Relaxation rate of a facilitated spin chain with a softened constraint

In equilibrium the sites of an infinite chain independently hold 0 or 1, with probabilities 1/3 and 2/3. Site i is redrawn at rate 1 if at least one of the sets {i − 2, i + 2}, {i − 1, i + 2} and {i + 1, i + 2} holds only 1's, and at rate 1/20 otherwise. Bound the generator's gap Δ.

All bounds are rounded outwards (lower ones down, upper ones up). The percentage width comes from the printed bounds, as does the percentage after “at least”, which is rounded down.

Minus the generator is H = Σhᵢ, where hᵢ = g(1 − average over site i), and the rate g depends on the context, which is written with a dot for that site. Comparison with independent sites gives Δ ≥ 1/20.

On 2 free sites (in parentheses) between fixed ones, the nonzero blocks of H are
00(00,01,10,11)00 (and 3 more with this spectrum): [[4,−2,−2,0], [−1,3,0,−2], [−1,0,3,−2], [0,−1,−1,2]]/60, eigenvalues 0, 1/20 (×2), 1/10
00(00,01,10,11)01 (and 2 more with this spectrum): [[4,−2,−2,0], [−1,3,0,−2], [−1,0,41,−40], [0,−1,−20,21]]/60, characteristic polynomial x(20x − 1)(1200x² − 1320x + 101), eigenvalues 0, 1/20, (33 − √786)/60, (33 + √786)/60
00(00,01,10,11)11: [[42,−40,−2,0], [−20,60,0,−40], [−1,0,41,−40], [0,−20,−20,40]]/60, characteristic polynomial x(x − 1)(60x² − 123x + 44), eigenvalues 0, 0.462, 1, 1.59
01(00,01,10,11)01 (and 4 more with this spectrum): [[42,−40,−2,0], [−20,22,0,−2], [−1,0,41,−40], [0,−1,−20,21]]/60, eigenvalues 0, 1/20, 1, 21/20
01(00,01,10,11)11 (and 2 more with this spectrum): [[4,−2,−2,0], [−1,3,0,−2], [−1,0,3,−2], [0,−1,−1,2]]/3, eigenvalues 0, 1 (×2), 2

On 3 free sites, the slowest blocks of H are
00(000,001,010,011,100,101,110,111)00: [[6,−2,−2,0,−2,0,0,0], [−1,5,0,−2,0,−2,0,0], [−1,0,5,−2,0,0,−2,0], [0,−1,−1,42,0,0,0,−40], [−1,0,0,0,5,−2,−2,0], [0,−1,0,0,−1,4,0,−2], [0,0,−1,0,−1,0,4,−2], [0,0,0,−20,0,−1,−1,22]]/60, characteristic polynomial x(20x − 1)²(10x − 1)²(9000x³ − 11250x² + 2100x − 97), eigenvalues 0, 1/20 (×2), 0.0733, 1/10 (×2), 0.142, …
00(000,001,010,011,100,101,110,111)01 (and 1 more with this spectrum): [[6,−2,−2,0,−2,0,0,0], [−1,5,0,−2,0,−2,0,0], [−1,0,43,−40,0,0,−2,0], [0,−1,−20,61,0,0,0,−40], [−1,0,0,0,43,−40,−2,0], [0,−1,0,0,−20,23,0,−2], [0,0,−1,0,−1,0,42,−40], [0,0,0,−20,0,−1,−20,41]]/60, eigenvalues 0, 1/20, 0.0821, 0.115, 0.480, …

Upper bounds. A test function Σₓe^(ikx)uₓ gives Δ ≤ f/S, its Dirichlet form over its variance, per site. Below, [w] is 1 where the string w occurs and 0 elsewhere. For u = [0000] at k = 0, f sums probability × rate × |change|² over one direction of each move that contributes: 000(1→0)000 2/2187 × 1/60 × 16; 000(1→0)001 4/2187 × 1/60 × 9; 000(1→0)01 4/729 × 1/60 × 4; 000(1→0)10 4/729 × 1/60 × 1; 000(1→0)11 8/729 × 1/3 × 1; 100(1→0)000 4/2187 × 1/60 × 9; 100(1→0)001 8/2187 × 1/60 × 4; 100(1→0)01 8/729 × 1/60 × 1; 10(1→0)000 4/729 × 1/60 × 4; 10(1→0)001 8/729 × 1/60 × 1; 1(1→0)000 4/243 × 1/60 × 1. S is the Fourier sum of the covariances at all distances, and both come from unrounded values. The best few distinct bounds from each length of string, with k the best multiple of π/2 or π/3 for each u:
u | mean | covariance at distance 0, 1, … | k | S | f | Δ ≤
[0] | 1/3 | 2/9 | 0 | 2/9 | 1069/7290 | 0.660
[00] | 1/9 | 8/81, 2/81 | 0 | 4/27 | 416/3645 | 104/135
[11] | 4/9 | 20/81, 8/81 | 0 | 4/9 | 82/243 | 41/54
[000] | 1/27 | 26/729, 8/729, 2/729 | 0 | 46/729 | 193/7290 | 193/460
[010] | 2/27 | 50/729, −4/729, 8/729 | π | 74/729 | 119/2430 | 357/740
[0000] | 1/81 | 80/6561, 26/6561, 8/6561, 2/6561 | 0 | 152/6561 | 202/32805 | 101/380
[00000] | 1/243 | 242/59049, 80/59049, 26/59049, 8/59049, … | 0 | 158/19683 | 0.002325 | 0.290
[000000] | 1/729 | 0.00137, 0.000455, 80/531441, 26/531441, … | 0 | 0.00272 | 0.000866 | 0.319
Optimizing u on 2, 3, 7, 9 sites (2, 4, 64, 256 parameters, 0.4 s) gives Δ ≤ 0.652, 0.311, 0.204, 0.199 at k = 0.

Lower bounds. Let εₘ be the least nonzero level of m consecutive terms with the worst fixed boundary. Terms more than 2 apart commute, so their products are ≥ 0, and ‖h‖ ≤ 1. Squaring the block and adding its translates, as Knabe did, then gives Δ ≥ (mεₘ − 2²)/(m − 2), which no length below makes positive. More flexibly, a semidefinite program makes Σᵢⱼhᵢhⱼ/(m − |i − j|) − γΣhᵢ/m + Y⊗1 − 1⊗Y ≥ 0 on the block, where Y acts on the excited states of m − 1 terms, within each class of strings that they connect. Over all translates Y cancels and only distant products are missing, so H² ≥ γH and Δ ≥ γ.
m | largest matrix | εₘ ≥ | that boundary | unknowns in Y | γ | seconds
3 | 8 | 1/20 | 00…00 | 96 | fails (≈ −0.012) | 0.04
4 | 16 | 1/20 | 00…00 | 448 | 0.0234 | 0.1
5 | 32 | 1/20 | 00…00 | 1920 | 0.148 | 2
6 | 64 | 1/20 | 00…00 | 7936 | 0.154 | 85
7 | 128 | 0.049999 | 00…00 | – | not run | 0.2
8 | 256 | 0.049999 | 00…00 | – | not run | 0.9

What mattered at m = 5. Each version of that inequality is limited by a worst block state (uncertified), whose products at distance 0, 1, … add up to about the best γ, in units of its energy. With Y = 0 it has 51, 18, 23, 4, 4% of its energy on successive terms, whereas Y forces equal shares.
version | % of its energy in the leading contexts | products by distance | γ
Y = 0 | 00·11: 45, 01·11: 17, 00·10: 8, 00·00: 8, the rest: 22 | 0.771, −0.228, −0.605, 0.022, 0.033 | none
no products beyond distance 2 | 01·11: 21, 00·11: 13, 01·10: 10, 11·11: 9, the rest: 47 | 0.6097, −0.0449, −0.5338 | 0.0309
full | 01·10: 23, 01·00: 16, 00·00: 16, 00·10: 15, the rest: 30 | 0.231, −0.042, −0.095, 0.009, 0.046 | 0.148

So 0.154 ≤ Δ ≤ 0.199, a width of 23% of the upper bound. The level ε₈ ≤ 0.050001, with ≈0, ≈0, ≈0, ≈0, ≈0, ≈0, 50, 50% of its energy on successive terms (averaged over its degenerate states), lies at least 67% below Δ: the ends put it inside the bulk gap.